Moment hierarchy for the spin-1/2 Heisenberg model on the line graph of the Cairo pentagonal lattice, J = (1, 1, 1, 1)

Spins 1/2 sit on the infinite line graph of the Cairo pentagonal lattice (a site on each of its bonds, with two sites joined if those bonds meet). Its 2D cell has ten sites (A1 to A8, B1, B2), and B2(−1,0) is B2 shifted by (−1,0) cells. Each cell's 24 bonds form four symmetry classes:
class 1, J₁ = 1: A1–A5, A1–A8, A2–A3, A2–A6, A3–A4, A4–A6, A5–A7, A7–A8 (making squares)
class 2, J₂ = 1: A1–A7, A2–A4, A3–A6, A5–A8 (making dimers)
class 3, J₃ = 1: A1–B1, A2–B1, A3–B2(−1,0), A4–B1(0,−1), A5–B2, A6–B2, A7–B1(1,0), A8–B2(0,1) (making four-arm stars)
class 4, J₄ = 1: A1–A2, A3–A5(−1,0), A4–A7(−1,−1), A6–A8(0,−1) (making dimers)
H = Σ J Sᵢ·Sⱼ counts each bond once, with ħ = 1. Bound the ground-state energy per site, e.

Bounds and proved ranges are rounded outwards (lower ends down, upper ends up), and a tiny safety margin can shift even round values. Gaps and percentages come from the printed numbers.

Let c₁, c₂, c₃, c₄ be the means of ⟨S·S⟩ over each class. Then e = 0.8 c₁ + 0.4 c₂ + 0.8 c₃ + 0.4 c₄. Adding angular momenta shows 2c₁ + c₂ ≥ −3/4 on a triangle (A1, A7, A8) and 2c₃ + c₄ ≥ −3/4 on a triangle (A1, A2, B1). Multiplying by 0.4 and 0.4 and summing gives e ≥ −0.6000.

Any state bounds e from above. These repeat a unit along the given cell vectors, perhaps with commuting or disjoint gates on top, so that interval arithmetic can evaluate them on the infinite lattice.
optimized unit | repeated by | e ≤
ten unentangled spins | (1,0) (0,1) | −0.25 + 10⁻⁶
ten spins with 24 commuting gates exp(−iθSᶻSᶻ), one a bond, in local axes | (1,0) (0,1) | −0.4062
one 16-site and one 4-site cluster | (1,1) (1,−1) | −0.4148
one 16-site and one 4-site cluster joined by four 4-site gates | (1,1) (1,−1) | −0.4397

The matrix ⟨P†Q⟩ over any list of operators is positive semidefinite in every state. A ground state averaged over symmetries keeps its energy, so entries can be equated under translations and 8 point operations, and many vanish or coincide by spin symmetries and time reversal. Optimizing over the remaining entries, or moments, is a semidefinite program, whose dual certificate is verified in interval arithmetic. Lists are centred on A1 and B1, with 1 included, and reach is the sum of an operator's sites' distances from the centre, in bonds. For example, with A1, A5, A7 as sites 0 to 2, the matrix's real part, summed over components, includes
P \ Q | S₀ | S₁ | S₂ | iS₀×S₁ | iS₀×S₂
S₀ | 3/4 | c₁ | c₂ | −c₁ | −c₂
S₁ | c₁ | 3/4 | c₁ | c₁ | 0
S₂ | c₂ | c₁ | 3/4 | 0 | c₂
iS₀×S₁ | −c₁ | c₁ | 0 | 3/8 − (1/2)c₁ | (1/2)c₁
iS₀×S₂ | −c₂ | 0 | c₂ | (1/2)c₁ | 3/8 − (1/2)c₂

rung | operators added (how many at each centre) | moments | e ≥ | relative gap to −0.4397 | uncertified c₁, c₂, c₃, c₄ | seconds
1 | Sᵢ to reach 1 (6+5) | 12 | −0.7501 | 71% | −0.25, −0.25, −0.37, −0.38 | <0.1
2 | Sᵢ to reach 3 (34+33) | 92 | −0.7501 | 71% | −0.23, −0.30, −0.37, −0.38 | <0.1
3 | Sᵢ·Sⱼ on bonds to reach 3 (20+18) | 183 | −0.5821 | 32% | −0.23, −0.24, −0.35, −0.05 | <0.1
4 | Sᵢ×Sⱼ on bonds to reach 4 (29+32) | 473 | −0.5435 | 24% | −0.19, −0.23, −0.27, −0.20 | 0.2
5 | rank-2 SᵢSⱼ on bonds to reach 3 (20+18) | 473 | −0.5435 | 24% | −0.19, −0.23, −0.27, −0.20 | 0.3
6 | products of spins two steps apart to reach 2 (51+48) | 1064 | −0.5253 | 19% | −0.21, −0.20, −0.27, −0.16 | 0.9
7 | three-spin products to reach 2 (40+24) | 1329 | −0.5110 | 16% | −0.20, −0.21, −0.27, −0.13 | 2
8 | Sᵢ·Sⱼ on bonds to reach 6 (66+60); Sᵢ×Sⱼ on bonds to reach 7 (98+96); rank-2 SᵢSⱼ on bonds to reach 6 (66+60); three-spin products to reach 3 (88+72) | 4417 | −0.4937 | 12% | −0.20, −0.18, −0.25, −0.16 | 38
Rank 2 is the symmetric traceless part of the tensor product, and pairs two steps apart get all three products. Three-spin products live on connected triples, as Sᵢ(Sⱼ·Sₖ) and Sᵢ·(Sⱼ×Sₖ). The levels of a triangle require 2c₃ + c₄ ≥ −0.75, but rungs 1 and 2 have −1.12 and −1.12. Rung 3 has −0.75.

Starting from rung 7's −0.5110, each group of operators is either dropped or extended by one shell, and the extensions' gains were used to choose rung 8:
operators | e ≥ if dropped | next reach (how many) | moments | e ≥ if extended
Sᵢ | −0.5203 | 4 (60+61) | 2079 | −0.5109
Sᵢ·Sⱼ on bonds | −0.5112 | 4 (29+32) | 1485 | −0.5104
Sᵢ×Sⱼ on bonds | −0.5235 | 5 (52+52) | 1997 | −0.4984
rank-2 SᵢSⱼ on bonds | −0.5110 | 4 (29+32) | 1485 | −0.5110
products of spins two steps apart | −0.5136 | 3 (114+96) | 2234 | −0.5089
three-spin products | −0.5253 | 3 (88+72) | 1704 | −0.4955
Dropping three-spin products costs most, 0.0143 or 20% of that rung's gap. Of the extensions that were run, that of three-spin products gains most, 0.0155 or 22% of that rung's gap. Adding Sᵢ·Sⱼ on bonds gained 0.168 at first, but only 0.0002 of that is lost by dropping them now.

Rung 8 raises the −0.6000 worked out above to −0.4937, with a separate certificate that isn't printed. So −0.4937 ≤ e ≤ −0.4397, which is 0.1897 to 0.2437 below the unentangled state's −0.25. Diagonalizing 20 sites with periods (1,1) (1,−1) gives an uncertified −0.4869. Minimizing and maximizing a mean under rung 7 and e ≤ −0.4397 bounds it too.
symmetry-averaged mean | rung 8, uncertified | best trial state | proved range
c₁ | −0.195 | −0.072 | −0.473 to 0.035
c₂ | −0.182 | −0.423 | ≥ −0.695
c₃ | −0.252 | −0.231 | not run
c₄ | −0.157 | −0.070 | −0.576 to 0.198
S·S on A1–B2 (2 steps) | 0.033 | not run | −0.218 to 0.211
S·S on A1–A4(0,1) (2 steps) | 0.041 | not run | ≥ −0.351
S·S on A1–A5(−1,0) (3 steps) | −0.024 | not run | ≥ −0.439
S·S on A1–A3(0,1) (3 steps) | −0.018 | not run | not run
S·S on A1–B2(−1,1) (4 steps) | 0.021 | not run | not run

At other values of J₄, rung 7 and a state with commuting gates, its repeating unit and angles chosen afresh for each row, give these bounds, beside the rung's uncertified means:
J₄ | e ≥ | e ≤ | relative gap | c₁ | c₂ | c₃ | c₄ | S·S on A1–B2
0.25 | −0.5103 | −0.4349 | 17% | −0.21 | −0.22 | −0.33 | 0.12 | 0.07
0.5 | −0.5018 | −0.4211 | 19% | −0.21 | −0.23 | −0.32 | 0.05 | 0.06
0.75 | −0.5021 | −0.4101 | 22% | −0.21 | −0.22 | −0.29 | −0.05 | 0.06
1.25 | −0.5285 | −0.4220 | 25% | −0.18 | −0.21 | −0.23 | −0.23 | 0.04
1.5 | −0.5627 | −0.4675 | 20% | −0.16 | −0.17 | −0.13 | −0.44 | 0.01
2 | −0.6713 | −0.5999 | 12% | −0.11 | −0.13 | −0.05 | −0.62 | 0.004